The monomer–dimer gas on a two-dimensional net with coordination 5 and 6

The infinite net has sites A, B and C in each cell (r₁,r₂). The bonds are A–B, A–B(−1,0), A–C, A–C(0,−1), A–C(1,−1), B–B(0,1), B–C, B–C(1,0) and their translates, where a bare letter means cell 0. Dimers cover bonds, no two sharing a site, with activity z = 2. Bound the pressure p = lim (ln Z)/N per site.

Bounds are rounded outwards (lower ones down, upper ones up). Gaps and percentages come from the printed numbers.

By Heilmann–Lieb the matching polynomial's roots are real, with squares x ≤ 4(6 − 1) = 20. So p is the mean of g(x) = ½ ln(1 + 2x), whose derivatives alternate in sign. By Godsil, ⟨xᵏ⟩ counts closed walks of length 2k on the tree of self-avoiding paths.

From A or C, the paths of 1, 2, … steps number 5, 22, 94, 384, 1534, and the closed walks of 2, 4, … steps 5, 5² + 2×5 + 3×4 = 47, 5³ + 2×5×22 + 2×5² + 3×4² + 94 = 537, then 6751 and 89759.
From B, the paths of 1, 2, … steps number 6, 26, 106, 426, 1706, and the closed walks of 2, 4, … steps 6, 6² + 4×4 + 2×5 = 62, 6³ + 2×6×26 + 4×4² + 2×5² + 106 = 748, then 9726 and 132228.
With two rings of 3 bonds per cell, the mean first departs from that on the tree of all non-reversing paths at k = 3: 1834/3 − 6×2/3 = 1822/3.

For k = 0, 1, …, the moments mₖ = ⟨xᵏ⟩ begin 1, 16/3, 52, 1822/3, 23228/3, 311746/3, 1442370, 61498810/3. The means of (20 − x)xᵏ begin 44/3, 164/3, 1298/3, 4404, 50938, 1907810/3.

A Gauss, Radau or Lobatto rule replaces the spectrum by a few weighted nodes with the same moments up to order K, fixing none, one or both ends of x's range as nodes. The others are the roots of a polynomial that is orthogonal under the weight which vanishes at those ends. The rule integrates a Hermite interpolant of g, whose remainder has one sign, so rules with a node at 0 give lower bounds and the others upper bounds.
K = 1: Lobatto gives (11/15) g(0) + (4/15) g(20), so p ≥ 0.495.
   Gauss gives g(16/3), so p ≤ 1.229.
K = 2: Radau gives (53/117) g(0) + (64/117) g(39/4), so p ≥ 0.826.
   Radau gives (484/537) g(41/11) + (53/537) g(20) ≈ 0.9620 + 0.1833, so p ≤ 1.146.
K = 3: Lobatto gives 0.3880 g(0) + 0.5715 g(649/82) + 0.04050 g(20) ≈ 0 + 0.8067 + 0.0752, so p ≥ 0.881.
   Gauss, from the roots of 106x² − 1485x + 2408, gives 0.6628 g(1.872) + 0.3372 g(12.14) ≈ 0.516 + 0.545, so p ≤ 1.061.
K = 4: Radau, from the roots of 172x² − 3122x + 10853, gives 0.2899 g(0) + 0.4816 g(4.686) + 0.2285 g(13.47) ≈ 0 + 0.563 + 0.380, so p ≥ 0.943.
   Radau, from the roots of 7554x² − 92114x + 120491, gives 0.6000 g(1.490) + 0.38307 g(10.704) + 0.01694 g(20) ≈ 0.4144 + 0.5956 + 0.0315, so p ≤ 1.042.
K = 5: Lobatto, from the roots of 120491x² − 1978080x + 5948907, gives 0.2626 g(0) + 0.4597 g(3.965) + 0.2707 g(12.45) + 0.007013 g(20) ≈ 0 + 0.503 + 0.440 + 0.013, so p ≥ 0.956.
   Gauss, from the roots of 66073x³ − 1469436x² + 7953557x − 6136634, gives 0.4764 g(0.9222) + 0.3574 g(7.068) + 0.1662 g(14.25) ≈ 0.249 + 0.486 + 0.281, so p ≤ 1.016.

Gaps are relative to the last row's midpoint, p ≈ 0.991, and some odd K are skipped.
K | p ≥ | p ≤ | gap/p
6 | 0.974 | 1.010 | 3.6%
7 | 0.978 | 1.001 | 2.3%
8 | 0.984 | 0.999 | 1.5%
10 | 0.9883 | 0.9940 | 0.58%
12 | 0.9898 | 0.9923 | 0.25%
These rules and 12 exact moments took 2 s. The Mayer series begins 16/3 − 52 + 7288/9 − 46456/3 ≈ −14722, with growing terms. At K = 8, knowing only x ≤ 40 gives p ≤ 1.000, and having no ceiling p ≤ 1.001, which multiply the gap by 1.1 and 1.1.

The covered share of the sites is ρ = ⟨zx/(1 + zx)⟩. Its derivatives in x alternate too, and the rules without the top node are Padé approximants. These are the first few.
ρ ≤ 16z/(3 + 16z) ≤ 0.9143
ρ ≥ 64z/(12 + 117z) ≥ 0.5203
ρ ≤ (1696z + 7224z²)/(318 + 4455z + 7224z²) ≤ 0.8470
ρ ≥ (2752z + 23120z²)/(516 + 9366z + 32559z²) ≥ 0.6554
ρ ≤ (1057168z + 13203588z² + 18409902z³)/(198219 + 4408308z + 23860671z² + 18409902z³) ≤ 0.8033
K = 12 gives 0.745 ≤ ρ ≤ 0.757. The Bethe approximation, which ignores rings, gives p ≈ 0.9929, and that lies 0.061% of p above the upper bound.